Delsarte–Yudin bounds for 20 axes on ℝP³ with the Coulomb repulsion 1/r

N = 20 undirected axes in ℝ⁴ act as classical particles. Two at an angle θ have the distance r = sin θ. (As unit quaternions they are orientations of a rigid body, and θ is half the rotation angle.) The energy E sums 1/r over all 190 pairs, and E₀ is its minimum.

Bounds are rounded outwards (lower ones down, upper ones up). Gaps come from the printed bounds.

With t = cos²θ, a pair has f(t) = 1/(1 − t)^(1/2). The zonal polynomials of ℝP³ are P₁ = (4t − 1)/3, P₂ = (16t² − 12t + 1)/5, P₃ = (64t³ − 80t² + 24t − 1)/7, P₄ = (256t⁴ − 448t³ + 240t² − 40t + 1)/9, … By the addition theorem, each structure factor S_k = 1 + (1/10) Σ_pairs P_k(t) is a sum of squares. For h = Σ c_k P_k,
E = 200 c₀ − 10 h(1) + Σ_pairs (f − h) + 10 Σ_(k≥1) c_k S_k,
so E₀ ≥ 200 c₀ − 10 h(1) if h ≤ f and c₁, c₂, … ≥ 0.

Where should h touch f? The uniform moments are ⟨t^j⟩ = 1/4, 1/8, 5/64, … If S₁ to S_m vanished, a particle's 19 partners would have Σ t^j = 20⟨t^j⟩ − 1 = 4, 3/2, 9/16, … up to j = m. Rule m, the Gauss or Radau quadrature for these sums, puts w partners at each root t of a polynomial. As f's derivatives are nonnegative, its Hermite interpolant there is an h ≤ f. Each has c_k ≥ 0, and proves E₀ ≥ 10 Σ w f. The last column is the rule's own 1 + Σ w P_(m+1)(t), which no real configuration can make negative. All entries are calculated from the unrounded t and w.
m | polynomial | t (w) | f(t) | lower bound | S_(m+1)
1 | 19t − 4 | 4/19 (19) | 1.125 | 213.83 | −2.1
2 | t(8t − 3) | 0 (8.33), 3/8 (10.67) | 1.000, 1.265 | 218.257 | 0
The rule for m = 3 is the same. Rule 2 has S₄ = 3.3, S₅ = −0.45, S₆ = 0.96, S₇ = 1.3, S₈ = 1.7.

For an explicit h of degree 2, round the nodes to 0, 0.4, 0.4 (doubled where h is tangent). Calculated unrounded and shown to 5 decimals, f's divided differences are
order 0: 1, 1.29099, 1.29099
order 1: 0.72749, 1.07583
order 2: 0.87086
h = 1 + 0.72749t + 0.87086t(t − 0.4)
= 1 + 0.37914t + 0.87086t²
= 1.20364 + 0.77421 P₁ + 0.27214 P₂.
Here f − h = t(t − 0.4)² f⁽³⁾(ξ)/6 ≥ 0, h(1) = 2.25 and E₀ ≥ 218.22.

Rule 2 violates S₅ ≥ 0. Linear programs go further, with h ≤ f proved in interval arithmetic.
degree | k > 2 held at S_k ≈ 0 | nearest shells t (w) with w ≥ 0.01, uncertified | lower bound | next S_k ≤ −0.002 (k ≤ 14) | seconds
5 | 5 | 0.009 (8.74), 0.382 (10.26) | 218.332 | – | 0.05

The best of 1000 numerical descents has, numerically, 2 kinds of site (16 + 4). Its pairs lie at t = 0 (×38), 0.010 (×32), 0.012 (×8), 0.131 (×8), 0.237 (×16), 0.278 (×8), 0.319 (×16), 0.421 (×16), 0.424 (×32), 0.445 (×16), where f = 1.000, 1.005, 1.006, 1.073, 1.144, 1.177, 1.212, 1.314, 1.318, 1.342 (at the unrounded t). Its verified energy gives 218.332 ≤ E₀ ≤ 218.565. Random positions average 241.92, so the correlation energy (the amount that the upper bound saves) is 23.36. Relative to the correlation energy, the gap is 20% at degree 1, 1.3% at 2 and 1.0% at 5.

Of the remaining gap of 0.233, Σ (f − h) supplies 77.9% (all shares are uncertified, and from unrounded values). Here the trial's pairs are assigned to the relaxed optimum's nearest shell in t:
r | partners, relaxed | partners, trial | share of gap
0.786 | 10.3 | 10.4 | 67.7%
0.996 | 8.74 | 8.6 | 10.2%
The S_k supply 22.1%. Forbidding P_k at degree 5 adds the last column to the relative gap. A 0 means zero within the solvers' tolerance.
k | c_k | relaxed S_k | trial S_k | share of gap | loss
1 | 0.749 | 0 | 0 | 0% | 109%
2 | 0.245 | 0 | 0.0089 | 9.4% | 19%
3 | 0 | 0.096 | 0.27 | 0% | 0
4 | 0 | 3.0 | 2.7 | 0% | 0
5 | 0.0177 | 0 | 0.17 | 12.7% | 0.32%

No slack term can exceed the gap, so a ground state has every r ≥ 0.5 (by interval bounds on the last f − h; the trial's least is 0.745) and S₁ ≤ 0.233/(10c₁) ≤ 0.032.